Stretching zero-point energy of 2,3-dihydrofuran

Consider the 6 bonds to hydrogen of 2,3-dihydrofuran (SMILES C1=COCC1), leaving out all other motion: 1 is C–H (1.100 Å, a = 1.96 Å⁻¹); 2 is C–H (1.104 Å, a = 1.98 Å⁻¹); 3 is C–H (1.103 Å, a = 1.97 Å⁻¹); 4 is C–H (1.106 Å, a = 1.99 Å⁻¹); 5 is C–H (1.089 Å, a = 1.9 Å⁻¹); 6 is C–H (1.091 Å, a = 1.9 Å⁻¹). With Δrᵢ a bond's extension and aᵢ its Morse parameter, let xᵢ = aᵢΔrᵢ ∈ ℝ, pᵢ = −i∂/∂xᵢ and yᵢ = 1 − exp(−xᵢ). Wilson's kinetic matrix and B3LYP/def2-SVP force constants, rounded and without couplings under 0.4%, give symmetric matrices g and f. In cm⁻¹, H = p·gp + y·fy, with

p·gp = 69.7p₁² + 71.1p₂² + 70.4p₃² + 71.8p₄² + 65.5(p₅² + p₆²) − 3.4p₁p₂ − 3.2p₃p₄,
y·fy = 34600y₁² + 32900y₂² + 33500y₃² + 32000y₄² + 40300y₅² + 40000y₆² + 690y₁y₂ + 310y₂y₃ + 810y₃y₄.

Bound its lowest eigenvalue E. All claims are about this model, not about experiment.

Bounds, including any figure marked "at least", are rounded outwards (lower ones down, upper ones up); within lower bounds, ε and d·η/2 are rounded up, and the bonds' energies down. The percentages below come from the printed numbers.

Uncoupled, each bond would be a Morse oscillator with energy √(gᵢᵢfᵢᵢ) − gᵢᵢ/4, in all 1535.51415 + 1511.66607 + 1518.10831 + 1497.83363 + 1608.32497 + 1602.26641 = 9273.71354. Since |2gᵢⱼpᵢpⱼ| ≤ ε(gᵢᵢpᵢ² + gⱼⱼpⱼ²) for ε = |gᵢⱼ|/√(gᵢᵢgⱼⱼ), and likewise for f, paying for the cross terms leaves the shares (0.975, 0.975, 0.977, 0.977, 1, 1) of the gᵢᵢ and (0.989, 0.984, 0.982, 0.987, 1, 1) of the fᵢᵢ. So E ≥ 1507.95 + 1480.74 + 1487.02 + 1470.94 + 1608.32 + 1602.26 = 9157.23, and with one quantum in bond 4 the next level is at least 11993.89.

Completing a square with any vector field F(x) gives p·gp ≥ div F − F·g⁻¹F. Take F = N(y − η) for a matrix N with diagonal d, so that div F = Σdᵢ(1 − yᵢ), and put η = f⁻¹d/2. What remains is a quadratic form, and

E ≥ tr N − d·η/2 whenever f − Nᵀg⁻¹N ⪰ 0.

For N = diag(1542, 1514.9, 1524.1, 1507.8, 1624.6, 1618.6) that matrix has the pivots 466, 156, 334, 7.88, 4.96, 2.05, and E ≥ 9332 − 101.53. The choice N = √(gf) makes the matrix vanish. Its trace is half the sum of the harmonic frequencies 3025.6, 3048.8, 3077.5, 3113.9, 3237.3, 3249.4, which before their rounding is at least 9376.2859. It has d = (1552.71, 1529.21, 1535.47, 1515.55, 1624.70, 1618.64) and η = (0.0222, 0.0229, 0.0225, 0.0234, 0.0202, 0.0202), whose unrounded values give d·η/2 ≤ 102.5276.

From above, take the product of exp(−bᵢ(1 − mᵢ)xᵢ + bᵢyᵢ), with b = (22.28, 21.51, 21.81, 21.11, 24.8, 24.71) and means ⟨y⟩ = m = (0.0222, 0.0229, 0.0225, 0.0234, 0.0202, 0.0202). Its energy is 4585.643 (kinetic) + 4586.533 (variances) + 102.489 (m·fm). Ritz's method multiplies it by polynomials in y. Each distance below is to the best opposite bound, 9273.765607 or 9273.765608, relative to the anharmonic correction 102.5276.

method | bound | distance | time
N diagonal | ≥ 9230.47 | 42% | 30 ms
N on bonds that meet (10 entries) | ≥ 9266.7 | 6.9% | 20 ms
N full (36 entries) | ≥ 9273.7583 | 0.0071% | 9 ms
degree 0 (1 function) | ≤ 9274.67 | 0.88% | 30 ms
degree 2 (28 functions) | ≤ 9273.780 | 0.014% | 30 ms
degree 4 (210 functions) | ≤ 9273.765623 | 1.6×10⁻⁵% | 70 ms
degree 6 (924 functions) | ≤ 9273.765608 | 9.8×10⁻⁷% | 60 ms

Temple's inequality, with the variance 0.001250 at degree 6 and the next level's bound 11993.89, gives E ≥ 9273.765607. That beats the full N. So 9273.765607 ≤ E ≤ 9273.765608 for 2,3-dihydrofuran, and the uncoupled value is too low by at least 0.052.

Forcing some entries of N to zero, and maximizing its trace again, shows what the 5 kinds of pair with the largest |NᵢⱼNⱼᵢ| are worth; the loss is the fall in the lower bound. Couplings are relative to the geometric mean of the diagonal, and the correlation of the y's is the Ritz state's.

pairs | bonds | in g | in f | correlation | loss
(1,2) | C–H, C–H | −0.024 | 0.010 | −0.017 | 21
(3,4) | C–H, C–H | −0.023 | 0.012 | −0.017 | 15
(2,3) | C–H, C–H | 0 | 0.005 | −0.002 | 6.7
(1,3) | C–H, C–H | 0 | 0 | 3×10⁻⁵ | <0.3
(2,4) | C–H, C–H | 0 | 0 | 3×10⁻⁵ | <0.3

For other masses, recalculate the full N, and the Ritz value at degree 6 with b and m adapted to the new g. A deuteron on bond 1 makes g₁₁ = 37.6 and 8869.1958 ≤ E ≤ 8869.2035. A deuteron on bond 2 makes g₂₂ = 38.34 and 8875.3358 ≤ E ≤ 8875.3435. A deuteron on bond 3 makes g₃₃ = 37.97 and 8873.6941 ≤ E ≤ 8873.7017. A deuteron on bond 4 makes g₄₄ = 38.71 and 8878.9778 ≤ E ≤ 8878.9854. A deuteron on bond 5 makes g₅₅ = 35.33 and 8849.8314 ≤ E ≤ 8849.8387. A deuteron on bond 6 makes g₆₆ = 35.33 and 8851.4404 ≤ E ≤ 8851.4476. In this model deuterium therefore prefers bond 5 (C–H), by at least 1.6 cm⁻¹.

Gaps and ratios use the printed bounds unless stated. Intermediate decimals and uncertified values are each rounded from full precision. The final lower bound is from Temple's inequality.